Extinction rate of a population with splitting, hopping and death by isolation

Each site of an infinite chain is empty (0) or holds a particle (1). Strings of adjacent sites change as follows:
1 → 0 at rate 1
010 → 101 at rate 0.5
10 → 01 and 01 → 10 at rate 0.25 each
010 → 000 at rate 0.25
Bound the gap α above the empty state: the supremum of the rates at which the mean particle number decays exponentially from every finite start.

Bounds are rounded outwards (lower ones down, upper ones up). Percentages come from the printed bounds.

Let [w] count the occurrences of a pattern w, with * for any site, and let a prime denote the expected rate of change. Empty sites can be eliminated, as in [10] = [1] − [11]. Then
[1]′ = −0.75[1] − 0.5[11] + 0.25[111]
[11]′ = −2.5[11] + 1.5[1*1] − [111] − 0.5[1*11] − 0.5[11*1] + [1111]
[1*1]′ = 0.5[1] − 0.5[11] − 4.5[1*1] + 2[111] + 1.5[1**1] + 0.25[1*11] + 0.25[11*1] − 1.5[1111] − 0.5[1**11] + 0.5[1*111] − 0.5[11**1] + 0.5[111*1]
[111]′ = −3.5[111] + 0.75[1*11] + 0.75[11*1] − [1111] − [11*11] + [11111]

Lower bounds. These equations need not close. It is enough to find a combination F, at least a multiple of the particle number, with F′ ≤ −γF in every finite configuration; then α ≥ γ.
- F = [1] has F′ = −0.75[1] − 0.5[11] + 0.25[111]. On the configurations 1, 11, 101, 111, 1001, 1011, 1101, 1111, −F′/F is 0.75, 1.00, 0.75, 1.00, 0.75, 0.92, 0.92, 1.00. In general −F′ − 0.75F = 0.25[11] + 0.25[011] ≥ 0, so α ≥ 0.75.
- F = 20[1] − 5[11] − 2[1*1] + 2[111] = 15[1] + 3[01] + 2[001] has F′ = −16[1] + 3.5[11] + 1.5[1*1] − [111] − 3[1**1] + 3.5[1*11] + 3.5[11*1] − 4[1111] + [1**11] − [1*111] + [11**1] − 2[11*11] − [111*1] + 2[11111]. On the configurations 1, 11, 101, 111, 1001, 1011, 1101, 1111, −F′/F is 0.80, 0.81, 0.80, 0.81, 0.88, 0.80, 0.80, 0.81. In general −F′ − 0.78F = 0.13[1] + 0.27[001] + 0.17[111] + 0.33[0101] + 1.5[1001] + 0.17[1100] + 0.5[00011] + [01001] + 0.5[10010] ≥ 0, so α ≥ 0.78.

Upper bounds. Ending the process once its particles span more than 3 sites only speeds the decay. The shapes 1, 11, 101, 111 then have the generator G = [[−1.75,0,0.5,0], [2,−2.5,0.5,0], [2.5,0.5,−4.5,0], [0,2,1,−3.5]]. The vector f = (2, 4, 2, 4) has −Gf = (2.5, 5, 2, 4) ≤ 1.25f, so α ≤ 1.25. Widths 2, 4, 6, 9, 12 with f optimized give 1.75, 0.984, 0.847, 0.8121, 0.80809 (the last in 3 s).

An F with F′ ≥ −γF likewise gives α ≤ γ. Linear programs over the patterns up to each length, verified in integers, give:
length | α ≥ | α ≤ | seconds
1 | 0.750 | 1.00 | 0.2
2 | 0.750 | 0.935 | 0.2
3 | 0.7985 | 0.867 | 0.2
4 | 0.8055 | 0.834 | 0.2
5 | 0.80724 | 0.820 | 0.3
6 | 0.80751 | 0.8135 | 0.7
8 | 0.80757 | 0.8090 | 16

So 0.80757 ≤ α ≤ 0.80809, a width of 0.064% of the upper bound. Counts of single sites reach 93% of the upper bound.